The order of the low levels of FBe¹¹⁺ at R = 0.5 bohr

Two electrons move in the continuum around fixed nuclei: F and Be are a distance R apart, where R = 0.5. In atomic units Ĥ = h₁ + h₂ + 1/r₁₂, with h = −∇²/2 − 9/r_F − 4/r_Be. Energies omit the nuclear repulsion, 36/0.5 = 72. The point group is C∞v, of whose rotations about the z axis only multiples of 45° are used to sort the states. Levels are numbered 1¹Σ⁺, 2¹Σ⁺, … in each sector. How much of their order can be proved?

Bounds are rounded outwards (lower ones down, upper ones up). Gaps come from the printed numbers.

The states of h below −6.8 are counted by the eigenvalues above 1 of its Birman–Schwinger kernel. Expanding that in 1300 Sturmians, with a bound on the rest, shows that eigenvalue number 15 is at most 0.94, so there are only 14: 6×σ + 3×π + δ. Gaussian orbitals |i⟩ approximate those, and 7×σ + 3×π + δ more allow for correlation. Bounds on their residuals prove h ≥ Σ eᵢ|i⟩⟨i| − 6.8(1 − P), where P projects on all 29. These are the main ones used below, with their radius about the centre of charge, their mean inverse distance from each kind of centre (which shows where they sit) and their e:

orbital | √⟨r²⟩ | ⟨1/r_F⟩ | ⟨1/r_Be⟩ | e
1σ | 0.240 | 8.94 | 2.07 | −48.620
2σ | 0.434 | 2.54 | 4.67 | −24.049
1π | 0.534 | 2.46 | 1.81 | −16.753
3σ | 0.696 | 2.43 | 1.26 | −14.901
4σ | 0.73 | 1.88 | 2.10 | −10.932
5σ | 1.0 | 1.26 | 1.63 | −9.820
2π | 0.86 | 1.45 | 1.53 | −9.606
1δ | 0.95 | 1.28 | 1.17 | −8.644
3π | 1.2 | 1.20 | 0.99 | −8.049

Without repulsion a configuration has its bare energy, the sum of its e. A state with an electron outside P is only known to lie above −48.620 − 6.8 = −55.420, a ceiling on every bound from these orbitals. Bazley's projection restores part of the repulsion: by Cauchy–Schwarz, 1/r₁₂ is at least the operator that is (Q r₁₂ Q)⁻¹ on a set Q of configurations and 0 elsewhere, so that replacement lowers every level. Here Q holds all 841 products, and the true Ĥ in the same space gives upper bounds (11 s). Each gap is relative to the level's distance below the one-electron ion at −48.617.

level | leading configuration (uncertified) | its bare energy | lower | upper | gap
1¹Σ⁺ | (1σ)² over 99% | −48.620 − 48.620 = −97.240 | −92.227 | −91.801 | 0.99%
1³Σ⁺ | 1σ 2σ over 99% | −48.620 − 24.049 = −72.669 | −70.610 | −70.581 | 0.13%
2¹Σ⁺ | 1σ 2σ 99% | −48.620 − 24.049 = −72.669 | −70.254 | −70.142 | 0.52%
1³Π | 1σ 1π over 99% | −48.620 − 16.753 = −65.373 | −63.261 | −63.225 | 0.25%
1¹Π | 1σ 1π 98% | −48.620 − 16.753 = −65.373 | −63.013 | −62.919 | 0.66%
2³Σ⁺ | 1σ 3σ 99% | −48.620 − 14.901 = −63.521 | −61.673 | −61.651 | 0.17%
3¹Σ⁺ | 1σ 3σ 98% | −48.620 − 14.901 = −63.521 | −61.397 | −61.311 | 0.68%
3³Σ⁺ | 1σ 4σ 98% | −48.620 − 10.932 = −59.552 | −57.951 | −57.891 | 0.65%
4¹Σ⁺ | 1σ 4σ 98% | −48.620 − 10.932 = −59.552 | −57.826 | −57.721 | 1.2%
4³Σ⁺ | 1σ 5σ 98% | −48.620 − 9.820 = −58.440 | −57.312 | −57.274 | 0.44%
5¹Σ⁺ | 1σ 5σ 99% | −48.620 − 9.820 = −58.440 | −57.263 | −57.205 | 0.68%
2³Π | 1σ 2π over 99% | −48.620 − 9.606 = −58.226 | −56.894 | −56.827 | 0.82%
2¹Π | 1σ 2π 99% | −48.620 − 9.606 = −58.226 | −56.862 | −56.776 | 1.1%
1³Δ | 1σ 1δ over 99% | −48.620 − 8.644 = −57.264 | −56.067 | −56.003 | 0.87%
1¹Δ | 1σ 1δ over 99% | −48.620 − 8.644 = −57.264 | −56.061 | −55.995 | 0.89%
3³Π | 1σ 3π over 99% | −48.620 − 8.049 = −56.669 | −55.593 | −55.544 | 0.71%
3¹Π | 1σ 3π 98% | −48.620 − 8.049 = −56.669 | −55.532 | −55.455 | 1.1%

The same calculation puts every other level at −55.420 or above, so exactly 5·1 + 4·2 + 4·3 + 4·6 = 49 states lie lower, counting each level's spin and spatial degeneracy. The proved order is 1¹Σ⁺ < 1³Σ⁺ < 2¹Σ⁺ < 1³Π < 1¹Π < 2³Σ⁺ < 3¹Σ⁺ < 3³Σ⁺ < 4¹Σ⁺ < 4³Σ⁺ < 5¹Σ⁺ < {2³Π, 2¹Π} < {1³Δ, 1¹Δ} < 3³Π < 3¹Π, with overlapping enclosures in braces.

Separate Temple–Lehmann bounds with correlated Gaussians narrow 1¹Σ⁺ to [−91.813532, −91.813434], 1³Σ⁺ to [−70.584767, −70.584403], 2¹Σ⁺ to [−70.1503, −70.1490] and 1³Π to [−63.23137, −63.23005].

Where one configuration makes up at least half of both a triplet and a singlet of the same symmetry, the best of these enclosures test Hund's rule. The means are those of the pure configuration in each spin:

configuration | levels | ⟨r₁₂⟩ | ⟨1/r₁₂⟩ | singlet − triplet | lower level
1σ 2σ | 1³Σ⁺, 2¹Σ⁺ | 0.544, 0.511 | 2.10, 2.57 | [0.434103, 0.435767] | triplet
1σ 1π | 1³Π, 1¹Π | 0.544, 0.509 | 2.20, 2.57 | [0.21705, 0.31237] | triplet
1σ 3σ | 2³Σ⁺, 3¹Σ⁺ | 0.622, 0.605 | 1.91, 2.32 | [0.254, 0.362] | triplet
1σ 4σ | 3³Σ⁺, 4¹Σ⁺ | 0.733, 0.722 | 1.70, 1.89 | [0.065, 0.230] | triplet
1σ 5σ | 4³Σ⁺, 5¹Σ⁺ | 1.03, 1.03 | 1.16, 1.24 | [0.011, 0.107] | triplet
1σ 2π | 2³Π, 2¹Π | 0.853, 0.849 | 1.41, 1.47 | [−0.035, 0.118] | undecided
1σ 1δ | 1³Δ, 1¹Δ | 0.916, 0.916 | 1.27, 1.28 | [−0.058, 0.072] | undecided
1σ 3π | 3³Π, 3¹Π | 1.13, 1.12 | 1.13, 1.22 | [0.012, 0.138] | triplet